Inner projections for a two-electron quantum dot

Two electrons in ℝ² have H = ½(p₁² + p₂² + r₁² + r₂²) + V in oscillator units, with V = 5/r at distance r. In effective atomic units that is ω = 1/25. E is the lowest level with relative angular momentum 4 (a singlet) and an unexcited centre of mass.

Bounds are rounded outwards (lower ones down, upper ones up). Gaps come from the printed numbers.

Write the state as f(r) times the free r⁴ exp(−r²/4). On f, H = 6 + K + V, and means ⟨…⟩ have the weight r⁹ exp(−r²/2). Here Krᵏ = k rᵏ − k(k + 8) rᵏ⁻², so Kr = −9/r + r and Kr² = −20 + 2r². Its levels are 0, 2, 4, … ⟨Krᵏ⟩ = 0 and ⟨r⟩ = μ = (315/128)√(π/2) ≈ 3.084328 give ⟨r⁻¹⟩ = (1/9)μ, ⟨r²⟩ = 10, ⟨r³⟩ = 11μ, ⟨r⁴⟩ = 120 and ⟨r⁵⟩ = 143μ.

Schwarz's inequality gives V ≥ |g⟩⟨g|/⟨g²/V⟩ for any g. Choosing g = (K − ε)f makes this weaker repulsion solvable: it lifts as many of K's levels above ε as the quadratic form G = ⟨fg⟩ + ⟨g²/V⟩ has negative directions. Try f = 1 + (5/9)r, with Kf = −5/r + (5/9)r and 1/V = r/5:
⟨f²⟩ = ⟨1 + (10/9)r + (25/81)r²⟩ = 1 + (10/9)μ + 250/81 = 331/81 + (10/9)μ
⟨f Kf⟩ = ⟨−5/r − 25/9 + (5/9)r + (25/81)r²⟩ = −(5/9)μ − 25/9 + (5/9)μ + 250/81 = 25/81
⟨rf²⟩ = ⟨r + (10/9)r² + (25/81)r³⟩ = μ + 100/9 + (275/81)μ = 100/9 + (356/81)μ
⟨rf Kf⟩ = ⟨−5 − (25/9)r + (5/9)r² + (25/81)r³⟩ = −5 − (25/9)μ + 50/9 + (275/81)μ = 5/9 + (50/81)μ
⟨r(Kf)²⟩ = ⟨25/r − (50/9)r + (25/81)r³⟩ = (25/9)μ − (50/9)μ + (275/81)μ = (50/81)μ.
So G ≈ 0.68942 − 8.4972ε + 4.9334ε², negative from 0.085 to 1.637. Hence E − 6 ≥ 1.637. This f has the exact cusp, so (K + V)f = 25/9 + (5/9)r, with mean 1.64205 and variance 0.00841. Temple's bound with the free level 2 is 1.618.

At ε = 1.638, one level must be lifted:
f = 1 + 0.6r + 0.046r²
g = −5.4/r − 2.558 − 0.3828r + 0.016652r²
⟨fg⟩ ≈ ⟨−5.4/r − 5.798 − 2.166r − 0.330696r² − 0.0076176r³ + 0.000765992r⁴⟩ ≈ −17.80274
⟨g²/V⟩ ≈ ⟨5.832/r + 5.52528 + 2.13552r + 0.355713r² + 0.0122688r³ − 0.00254975r⁴ + 0.0000554578r⁵⟩ ≈ 17.80244.
G ≈ −0.00030 < 0, so E − 6 ≥ 1.638. Bazley's projection on 1, 2, 4, 8 and 16 of K's eigenfunctions gives 1.621, 1.6357, 1.63775, 1.638004 and 1.6380257.

Building f from the first n of 1, r, r², …, with Rayleigh–Ritz in the same, encloses E − 6. Gaps are relative to V's shift of this level, about 1.64.
n | lower | upper | gap | time
2 | 1.63756 | 1.63839 | 0.051% | 7 ms
3 | 1.6380264 | 1.6380275 | 6.7×10⁻⁵% | 7 ms
4 | 1.6380271756 | 1.6380271855 | 6.0×10⁻⁷% | 9 ms
So 7.6380271756 ≤ E ≤ 7.6380271855.